²⁹Al in the d5/2–s1/2–d3/2 shell model with a surface delta force, spin 1/2

²⁹Al is modelled as five protons and eight neutrons outside an inert ¹⁶O core, in the finite basis of the orbits 0d5/2, 1s1/2 and 0d3/2 at ε = 0, 0.9 and 5.1 MeV. They interact only through the surface delta force −4πA δ(Ω₁₂), with all radial integrals set to 1 and A = 1 MeV for pairs of isospin 0 and 0.7 MeV for isospin 1. Bound E, the lowest of the 3,279 levels with spin I = 1/2.

Bounds are rounded outwards (lower ones down, upper ones up). Gaps come from the printed numbers, and each set of other percentages is rounded to sum to 100%, counting any unlisted rest.

Diagonal elements of the interaction V, in MeV:
d5/2–d5/2, J = 0…5: −2.10, −1.63, −0.48, −0.91, −0.20, −1.43
d5/2–s1/2, J = 2, 3: −0.80, −2.00 (T = 0) and −0.84, 0 (T = 1)
d5/2–d3/2, J = 1…4: −3.60, −1.43, −0.74, −1.43 (T = 0) and 0, −0.24, 0, −0.80 (T = 1)
s1/2–s1/2, J = 0, 1: −0.70, −1.00
s1/2–d3/2, J = 1, 2: −2.00, −1.20 (T = 0) and 0, −0.56 (T = 1)
d3/2–d3/2, J = 0…3: −1.40, −1.20, −0.28, −1.20
Between J = 0 pairs in d5/2, s1/2, d3/2, V ≈ [−2.10, −1.21, −1.71; −1.21, −0.70, −0.99; −1.71, −0.99, −1.40].

Average over all determinants of protons (d5/2)⁵, neutrons (d5/2)⁶ (s1/2)². Pair counts times means of the unrounded V, isospin 0 then 1, are 17.5·(−1.2857) + 37.5·(−0.4200) for d5/2–d5/2, 5·(−1.5000) + 17·(−0.3500) for d5/2–s1/2 and 1·(−0.7000) for s1/2–s1/2. With Σε = 1.8, this centroid, taken without regard to spin, is −50.60.

H is the sum over 78 pairs of V + (ε₁ + ε₂)/12, whose lowest eigenvalues, with their (J, T), are at least −5.701 (1, 0), −3.926 (0, 1), −3.321 (3, 0) and −3.068 (2, 0). So E ≥ 78·(−5.701) ≥ −444.68. By Sasaki's bound one pair state holds at most (13 − 1)/2 = 6 pairs, so filling the multiplets gives E ≥ 18·(−5.701) + 18·(−3.926) + 42·(−3.321) ≥ −312.77.

Minimizing ⟨H⟩ over two-body density matrices that obey necessary conditions gives a lower bound. Coupled to good angular momentum, the matrix has 63 entries, with ⟨I²⟩ = 3/4 and ⟨T²⟩ ≥ 15/4. D, Q and G require ⟨O†O⟩ ≥ 0 for O = aa, a†a† and a†a, and T1 and T2 require ⟨O†O + OO†⟩ ≥ 0 for a†a†a† and a†a†a, in blocks labelled by the rank and isospin of O. Where a row's optimum clearly violates a block not yet imposed, one is named. The last row gives up isospin averaging, to fix exactly Z = 5 valence protons.
conditions | blocks, largest size | E ≥ | gap | violated eigenvalue | time
D | 10, 5 | −213.96 | 2817% | G(2, 0): −3.9 | 30 ms
DQ | 20, 5 | −164.55 | 1935% | G(2, 0): −2.6 | 50 ms
DG | 22, 8 | −67.85 | 208% | Q(3, 0): −0.21 | 80 ms
DQG | 32, 8 | −67.05 | 194% | T2(5/2, 1/2): −0.21 | 90 ms
+T1 | 45, 22 | −66.01 | 175% | T2(5/2, 1/2): −0.15 | 0.2 s
+T2 | 60, 66 | −62.13 | 106% | – | 0.7 s
+sharp Z | 64, 130 | −59.25 | 54% | – | 12 s
From above, diagonalization (44,133 states, 7 s) gives −56.20. So −59.25 ≤ E ≤ −56.20 MeV, with the lower bound from the +sharp Z row, whose own certificate isn't printed. Gaps to that upper bound are shares of 5.60 MeV, the trial state's gain below the centroid.

In the trial state, the DQG certificate's squares make up its gap of 10.85 MeV (G 93%, Q 7%). Of its 12 G blocks, these matter most. Listed, from unrounded values, are the lowest eigenvalue at the DQ optimum, the MeV lost if the block is dropped, its squares' value in the trial state, and the main transitions in its leading square.
block | eigenvalue | loss | value | transitions
(1, 0) | −2.53 | 9.1 | 0.47 | 64% d3/2→d5/2, 18% d3/2→d3/2, 11% s1/2→s1/2
(2, 1) | −0.69 | 8.7 | 1.78 | 26% d3/2→d5/2, 26% d3/2→s1/2, 25% s1/2→d5/2
(1, 1) | −1.17 | 6.3 | 2.78 | 49% d3/2→d5/2, 22% d5/2→d5/2, 14% d5/2→d3/2
(3, 0) | −1.35 | 3.0 | 1.44 | 28% s1/2→d5/2, 28% d3/2→d5/2, 27% d5/2→s1/2
(2, 0) | −2.63 | 2.0 | 0.97 | 45% d3/2→d5/2, 26% d3/2→s1/2, 13% s1/2→d3/2
(3, 1) | −0.52 | 1.1 | 2.51 | 28% d5/2→d5/2, 25% s1/2→d5/2, 23% d5/2→s1/2
(0, 1) | −1.06 | 0.013 | 0.05 | 86% d5/2→d5/2, 14% s1/2→s1/2
(4, 1) | −0.39 | 0.0093 | 0.09 | 77% d3/2→d5/2, 19% d5/2→d5/2, 4% d5/2→d3/2

The orbits' occupations (uncertified), and the number of pairs in the fullest J = 0 isotriplet:
optimum | d5/2 | s1/2 | d3/2 | pairs
DQ | 7.00 | 2.00 | 4.00 | 13.61
DQG | 7.62 | 2.50 | 2.88 | 1.85
+T1 | 7.97 | 2.55 | 2.47 | 2.36
+T2 | 8.68 | 2.65 | 1.67 | 2.49
diagonalization | 9.28 | 2.48 | 1.24 | 2.54

With ⟨H⟩ ≤ −56.2 added, the last rung proves that the lowest state has, on average, 7.10 to 10.59 nucleons in d5/2, 1.02 to 3.80 in s1/2 and 0.20 to 3.27 in d3/2. So d5/2 holds at least 0.41 fewer than the 11 of simple filling.